Contact forces on a line: energy bounds for ABC with masses 4 : 2 : 1

Particles on a continuous line, at zero total momentum, have H = Σpᵢ²/2mᵢ − Σgᵢⱼ δ(xᵢ − xⱼ), with ħ = 1, masses m_A = 4, m_B = 2 and m_C = 1, and couplings g_AC = 2, g_BC = 4 and g_AB = 1, 2 or 5. Bound the bottom E of the spectrum of ABC, and test its stability.

Bounds given as decimals are rounded outwards (lower ones down, upper ones up), and decimal values of ε down. Percentages come from the printed numbers.

Pairs. If the kinetic energy is shared out as Σaᵢⱼpᵢⱼ², with pᵢⱼ conjugate to xᵢ − xⱼ, each attractive pair contributes at least −g²/4a. With μ the reduced mass, the naive a = 1/(4μ) drops the pairs' overall motion, and Hall and Post's a = (mᵢ + mⱼ)/(2μΣm) does not. Their optimized version also mixes spectators' momenta into each pᵢⱼ (particles are numbered alphabetically). Percentages are gaps to the best upper bound, relative to its size.
For g_AB = 1, the attractive pairs AB, AC and BC get a = (3/16, 5/16, 3/8) and E ≥ −4/3 − 16/5 − 32/3 = −76/5 (58%), or a = (9/28, 25/56, 9/28) and E ≥ −7/9 − 56/25 − 112/9 ≥ −15.463 (61%). With p₁₂ = (p₁ − p₂)/2 − (1/10)p₃, p₁₃ = (p₁ − p₃)/2 − (1/46)p₂ and p₂₃ = (p₂ − p₃)/2 + (3/38)p₁, the shares can be a = (0.16573, 0.34964, 0.64350), rounded down, and E ≥ −10.585 (10%).
For g_AB = 2, the attractive pairs AB, AC and BC get a = (3/16, 5/16, 3/8) and E ≥ −16/3 − 16/5 − 32/3 = −96/5 (53%), or a = (9/28, 25/56, 9/28) and E ≥ −28/9 − 56/25 − 112/9 ≥ −17.80 (41%). With p₁₂ = (p₁ − p₂)/2 − (1/20)p₃, p₁₃ = (p₁ − p₃)/2 + (3/28)p₂ and p₂₃ = (p₂ − p₃)/2 + (2/13)p₁, the shares can be a = (0.2589, 0.2949, 0.5888), rounded down, and E ≥ −14.05 (12%).
For g_AB = 5, the attractive pairs AB, AC and BC get a = (3/16, 5/16, 3/8) and E ≥ −100/3 − 16/5 − 32/3 = −236/5 (67%), or a = (9/28, 25/56, 9/28) and E ≥ −175/9 − 56/25 − 112/9 ≥ −34.13 (20%). With p₁₂ = (p₁ − p₂)/2 + (1/22)p₃, p₁₃ = (p₁ − p₃)/2 + (21/62)p₂ and p₂₃ = (p₂ − p₃)/2 + (5/16)p₁, the shares can be a = (0.3520, 0.2357, 0.4794), rounded down, and E ≥ −30.35 (7.1%).

Orderings. Cut space into the orderings of the particles, and split each contact's g into shares y and y′ for the two orderings that meet there. In one ordering, give the particles numbers u that step up by y from left to right. Completing the squares |∂ᵢΨ + 2mᵢuᵢΨ|², with Σmu shifted to 0, absorbs those shares and leaves the energy ε = −2[Σmu² − (Σmu)²/Σm], so E ≥ min ε. One choice is y = g/2. Another is Barta's, 2mᵢuᵢ = −∂ᵢ ln ψ for ψ = exp(−Σκᵢⱼ|xᵢ − xⱼ|) with κ = μg, and then ε is ψ's local energy. Mirror images are counted together.
For g_AB = 1, κ = 4/3 (AB), 8/5 (AC) and 8/3 (BC).
ordering | ε for y = g/2 | 2mu from ψ | its ε
ABC | −10 | −44/15, −4/3, 64/15 | −478/45
ACB | −24 | −44/15, −16/15, 4 | −254/45
BAC | −3 | −4, −4/15, 64/15 | −118/9
Halving is limited by ACB, where u = (0, 1, 3) and E ≥ −2[19 − 7²/7] = −24 (150%). Barta's choice is limited by BAC, and gives E ≥ −118/9 (37%).
For g_AB = 2, κ = 8/3 (AB), 8/5 (AC) and 8/3 (BC).
ordering | ε for y = g/2 | 2mu from ψ | its ε
ABC | −104/7 | −64/15, 0, 64/15 | −512/45
ACB | −24 | −64/15, −16/15, 16/3 | −448/45
BAC | −40/7 | −16/3, 16/15, 64/15 | −736/45
Halving is limited by ACB, where u = (0, 1, 3) and E ≥ −2[19 − 7²/7] = −24 (91%). Barta's choice is limited by BAC, and gives E ≥ −736/45 (30%).
For g_AB = 5, κ = 20/3 (AB), 8/5 (AC) and 8/3 (BC).
ordering | ε for y = g/2 | 2mu from ψ | its ε
ABC | −278/7 | −124/15, 4, 64/15 | −974/45
ACB | −24 | −124/15, −16/15, 28/3 | −278/9
BAC | −157/7 | −28/3, 76/15, 64/15 | −1534/45
Halving is limited by ABC, where u = (0, 5/2, 9/2) and E ≥ −2[131/4 − (19/2)²/7] = −278/7 (40%). Barta's choice is limited by BAC, and gives E ≥ −1534/45 (20%).

Best shares. Maximizing min ε, with y + y′ ≥ g at each contact, is a convex problem, whose solution is rounded here. The last column compares its multipliers with the orderings' probabilities in the best one-term trial state, each rounded so that they add up to 1. For g_AB = 1:
ordering | y | ε | probability
ABC | 0.17, 2.26 | −9.734 | 0.371 / 0.364
ACB | 0.13, 1.74 | −9.743 | 0.286 / 0.339
BAC | 0.83, 1.87 | −9.737 | 0.343 / 0.297
So E ≥ −9.743, and with six decimals in y, E ≥ −9.737 (1.5%, 0.05 s).
For g_AB = 2:
ordering | y | ε | probability
ABC | 0.702, 2.104 | −12.66 | 0.363 / 0.377
ACB | 0.251, 1.896 | −12.67 | 0.267 / 0.294
BAC | 1.298, 1.749 | −12.66 | 0.370 / 0.329
So E ≥ −12.67, and with six decimals in y, E ≥ −12.656 (0.56%, 0.01 s).
For g_AB = 5:
ordering | y | ε | probability
ABC | 2.317, 1.329 | −28.48 | 0.375 / 0.407
ACB | 0.57, 2.671 | −28.46 | 0.207 / 0.199
BAC | 2.683, 1.43 | −28.46 | 0.418 / 0.394
So E ≥ −28.48, and with six decimals in y, E ≥ −28.47 (0.46%, 0.02 s).

Upper bounds. The state exp(−Σ c × gap between neighbours) is continuous if each rate c depends only on the two groups that the gap separates, and an ordering then has weight Π1/c, as does its mirror image.
For g_AB = 1, ψ has c = 44/15 (A|BC), 4 (B|AC) and 64/15 (C|AB), and the weighted mean of its ε gives E ≤ −422/45. Rates (3.5, 4.3, 4) give −9.519, and a sum of six such terms gives −9.595 (0.5 s).
For g_AB = 2, ψ has c = 64/15 (A|BC), 16/3 (B|AC) and 64/15 (C|AB), and the weighted mean of its ε gives E ≤ −12.47. Rates (4.7, 5.4, 4.2) give −12.534, and a sum of six such terms gives −12.585 (0.6 s).
For g_AB = 5, ψ has c = 124/15 (A|BC), 28/3 (B|AC) and 64/15 (C|AB), and the weighted mean of its ε gives E ≤ −28.15. Rates (8.7, 9, 4.4) give −28.26, and a sum of six such terms gives −28.34 (0.6 s).

Result. The same method bounds the fragments, whose energies are the break-up thresholds. For g_AB = 1, −9.737 ≤ E ≤ −9.595. The thresholds obey E(BC) ≥ −16/3, E(AC) ≥ −8/5 and E(AB) ≥ −2/3, so ABC is stable by at least 4.2. For g_AB = 2, −12.656 ≤ E ≤ −12.585. The thresholds obey E(BC) ≥ −16/3, E(AB) ≥ −8/3 and E(AC) ≥ −8/5, so ABC is stable by at least 7.2. For g_AB = 5, −28.47 ≤ E ≤ −28.34. The thresholds obey E(AB) ≥ −50/3, E(BC) ≥ −16/3 and E(AC) ≥ −8/5, so ABC is stable by at least 11.